Bose–Hubbard model on the honeycomb lattice at filling 3/2

Each site of the infinite honeycomb lattice holds any number of bosons, n = b†b. A site has 3 neighbours.
H = −Σ_⟨ij⟩ K_ij + Σ u_i, with K_ij = b_i†b_j + h.c. and u = 15n(n − 1).
Bound e, the lowest energy per site at mean density ⟨n⟩ = 3/2.

Bounds and percentage ranges are rounded outwards (lower ends down, upper ends up). Gaps and other percentages come from the printed numbers.

Anderson's bound writes H as a sum of overlapping cluster Hamiltonians h, each at least its lowest level. A chemical potential handles the density: replacing u by v = u − 25n shifts e by −37.5. Each h conserves N = Σ n, so small N can be diagonalized (levels at or near the minimum are rounded down, to certified floors). For the tail of large N, h is bounded by a sum of one-site floors, since ±K_ij ≤ n_i + n_j.
A bond has h = −K₁₂ + (1/3)(v₁ + v₂). On |2, 1⟩, |3, 0⟩ (symmetrized) it is [−17, −√3; −√3, 5]. For N = 0…4 the lowest levels are 0, −9.333, −17.052, −17.1356, −14.425. For whole n the floor is 5n² − (43/3)n ≥ 10n − 86/3 on each end, so h ≥ 10N − 172/3, which is at least −7.3334 from N = 5 on. So e ≥ 37.5 + 3/2 × (−17.1356) ≥ 11.796.

For the star of bonds around a site, let h be 0.58u − 17n at the centre, plus the mean of 0.42u − 12.7n − 1.5K over its 3 neighbours. For N = 0…8 the lowest levels are 0, −17.058, −21.636, −25.997, −30.129, −31.505, −31.9474, −31.836, −30.719. For whole n the floor is 8.7n² − 27.2n ≥ 3.6n − 26.8 on the centre and 2.1n² − (41/6)n ≥ 3.6n − 187/15 on each of 3 tips, so h ≥ 3.6N − 64.2, which is at least −31.8 from N = 9 on. The stars add up to H with u replaced by u − 29.7n, so e ≥ 44.55 − 31.9474 ≥ 12.602.

Trial states bound e from above. The best Gutzwiller product of one-site states that was found has probabilities P(0), P(1), … ≈ 0.003, 0.502, 0.487, 0.008, <0.001, … with |⟨b⟩| = 0.85. From its unrounded amplitudes, on-site energy 15.3284 and hopping −2.1486 give e ≤ 13.180. Products of clusters of 2 sites, holding 1/3 of the bonds, give 13.112. Those of 4 sites, holding 1/2 of the bonds, give 13.075.

In the table, a cluster's bonds first have equal weights within a class, each with its share of its ends. Then each u, n and bond gets its own weight. The chemical potential is optimized for every entry. Sectors up to the listed N are certified one by one, on symmetric states, which hold the lowest level by Perron–Frobenius. A double star is a bond and every bond that touches it. Gaps from the reweighted bounds to 13.075 are relative to T = 2.25, the size of the hopping energy in the cluster product.
clusters | sites | N ≤ | states in the largest sector | e ≥ (equal) | e ≥ (reweighted) | gap | seconds
bonds | 2 | 24 | 13 | 11.796 | 11.796 | 57% | 0.07
stars | 4 | 10 | 67 | 12.598 | 12.603 | 21% | 0.1
double stars | 6 | 15 | 2508 | 12.704 | 12.742 | 15% | 0.8
hexagons | 6 | 15 | 1353 | 12.654 | 12.654 | 19% | 0.3

Once averaged over the lattice's symmetries, a state has the same ⟨n⟩, ⟨u⟩ and ⟨K⟩ throughout each class, and reweighting exploits that. The optimum of the equally weighted double stars has these uncertified averages:
part | averages | its best share of the class's u or K
α: 2 sites of degree 3 | ⟨n⟩ = 1.50, ⟨u⟩ = 15.365 | 0.72
β: 4 sites of degree 1 | ⟨n⟩ = 1.50, ⟨u⟩ = 15.277 | 0.28
1 bond α–α | ⟨K⟩ = 1.50 | 0.34
4 bonds α–β | ⟨K⟩ = 1.81 | 0.66
After reweighting, ⟨u⟩ = 15.328 on sites and ⟨K⟩ = 1.72 on bonds. Leaving the weights of n, of u or of the bonds unoptimized gives 12.731, 12.730 or 12.707. With all weights free, also making equivalent sites agree on every P(n) up to n = 5 adds nothing visible. At the reweighted optimum (12.742) the 6-site cluster has N = 9, and P(n) ≈ 0.004, 0.500, 0.489, 0.007, <0.001, … on a site of degree 3, against 0.003, 0.501, 0.488, 0.008, <0.001, … in the cluster product. Thus 12.742 ≤ e ≤ 13.075, and the Gutzwiller bound is too high by 4.6% to 20% of T.

With the hopping scaled by s, using reweighted double stars:
s | e ≥ | Gutzwiller e ≤ | its largest |⟨b⟩|
1/4 | 14.503 | 14.606 | 0.74
1/2 | 13.958 | 14.172 | 0.78
3/4 | 13.370 | 13.697 | 0.81
5/4 | 12.078 | 12.623 | 0.88
3/2 | 11.382 | 12.028 | 0.90
2 | 9.904 | 10.731 | 0.95
As e is concave in s, the true hopping energy at s = 1 is at least (9.904 − 13.075)/1 = −3.171 and at most (13.075 − 14.503)/0.75 = −1.904.